Bound states of a network with seven attractive vertices and three leads

The wires are AB, AF, BE, EF, EG, HI, HJ of length 1; CL, JK, JL of length 2; BC, BD, DJ, GH, IK of length 3. Half-infinite leads start at E, H and K. A continuous ψ has the energy ∫ψ′² + Σαψ(vertex)², with α = −1 at A, C, F, G, I, J and L; α = 0 at E, H and K; α = 2 at B and D. Count the levels λ = −κ² below the continuum, and bound them.

Bounds on λ and κ are rounded outwards (lower ones down, upper ones up), and for the supersolution κ coth κℓ is rounded down and κ/sinh κℓ up. Percentages and factors come from the printed bounds, and are rounded up.

For given vertex values, named after the vertices, the least energy is approached with ψ linear on the wires and nearly constant on the leads:

A² + 14B²/3 − C²/6 + 8D²/3 + 3E² + F² + G²/3 + 7H²/3 + I²/3 + 4J²/3 + 5K²/6 − 2AB − 2AF − 2BC/3 − 2BD/3 − 2BE − CL − 2DJ/3 − 2EF − 2EG − 2GH/3 − 2HI − 2HJ − 2IK/3 − JK − JL
= (A − B − F)² − (1/6)(C + 2B + 3L)² + (8/3)(D − B/8 − J/8)² + (1/3)(G − 3E − H)² + (1/3)(I − 3H − K)² + (1/2)(K − 2H − J)² − 3(H + E/3 + 2J/3)² + (3/2)(L + 2B/3 − J/3)² + (47/24)(J + 7B/47 + 16E/47)² + (505/141)(B − 31E/101 − 141F/505)² − (70/303)(E + 198F/35)² + (249/35)F².

With three negative squares, there are exactly three negative levels.

Cutting every wire at its midpoint lowers all levels, and forcing ψ = 0 at a vertex's neighbours raises the lowest. Either way, each attractive vertex is left at the centre of a star, whose κ solves one equation.

vertex | cut star | pinned star
A, F | κ[2 tanh(κ/2)] = 1, κ ≤ 1.044 | unbound: Σ1/ℓ = 2 ≥ 1
C | κ[tanh(κ) + tanh(3κ/2)] = 1, κ ≤ 0.714 | κ[coth(2κ) + coth(3κ)] = 1, κ ≥ 0.323
G, I | κ[tanh(κ/2) + tanh(3κ/2)] = 1, κ ≤ 0.816 | unbound: Σ1/ℓ = 4/3 ≥ 1
J | κ[tanh(κ/2) + 2 tanh(κ) + tanh(3κ/2)] = 1, κ ≤ 0.53 | unbound: Σ1/ℓ = 7/3 ≥ 1
L | κ[2 tanh(κ)] = 1, κ ≤ 0.772 | unbound: Σ1/ℓ = 1 ≥ 1

So −1.09 ≤ λ₁ ≤ −0.104.

For given vertex values, the least energy plus κ²∫ψ² is a quadratic form. Its matrix Q has the diagonal α + κ×(leads) + Σκ coth κℓ and the off-diagonals −κ/sinh κℓ. At κ = 0.65, (κ coth κℓ, κ/sinh κℓ) is (1.137, 0.933) for ℓ = 1; (0.754, 0.383) for ℓ = 2; (0.676, 0.189) for ℓ = 3. Rounded down and applied to (34, 10, 50, 2, 15, 36, 19, 6, 8, 11, 3, 46), Q gives

A: 1.274×34 − 0.933×(10 + 36) = 0.398
B: 5.626×10 − 0.933×(34 + 15) − 0.189×(50 + 2) = 0.715
C: 0.430×50 − 0.189×10 − 0.383×46 = 1.992
D: 3.352×2 − 0.189×(10 + 11) = 2.735
E: 4.061×15 − 0.933×(10 + 36 + 19) = 0.27
F: 1.274×36 − 0.933×(34 + 15) = 0.147
G: 0.813×19 − 0.933×15 − 0.189×6 = 0.318
H: 3.600×6 − 0.189×19 − 0.933×(8 + 11) = 0.282
I: 0.813×8 − 0.933×6 − 0.189×3 = 0.339
J: 2.321×11 − 0.189×2 − 0.933×6 − 0.383×(3 + 46) = 0.788
K: 2.080×3 − 0.189×8 − 0.383×11 = 0.515
L: 0.508×46 − 0.383×(50 + 11) = 0.005

Such a positive vector with no negative row (a supersolution) makes Q positive semidefinite, so λ₁ ≥ −0.4225. In general Q has one negative pivot for each level below −κ². Take the pivots from A to L.

At κ = 0.639 they are 1.27, 4.91, 0.406, 3.33, 3.85, 0.178, 0.195, 3.38, 0.541, 1.90, 1.86, 0.0027, and at 0.638 the negative one is L's −0.0040, so −0.4084 ≤ λ₁ ≤ −0.4070.
At κ = 0.606 they are 1.24, 4.80, 0.354, 3.27, 3.78, 0.103, −0.191, 3.70, 0.519, 1.85, 1.76, 0.0038, and at 0.605 the negative ones are G's −0.21 and L's −0.0052, so −0.3673 ≤ λ₂ ≤ −0.3660.
At κ = 0.392 they are 1.10, 4.19, 0.056, 2.93, 3.25, −0.468, 0.528, 2.83, 0.190, 0.774, −0.014, 1.37, and at 0.391 the negative ones are F's −0.47, K's −0.044 and L's −1.7, so −0.15367 ≤ λ₃ ≤ −0.15288.

Against those upper bounds, κ² of the deepest cut stars overstates the binding energies by at most a factor of 2.7, a factor of 3.0 and a factor of 4.4, and the supersolution, with κ set just above the numerical ground state's, overstates the first by at most 3.9%.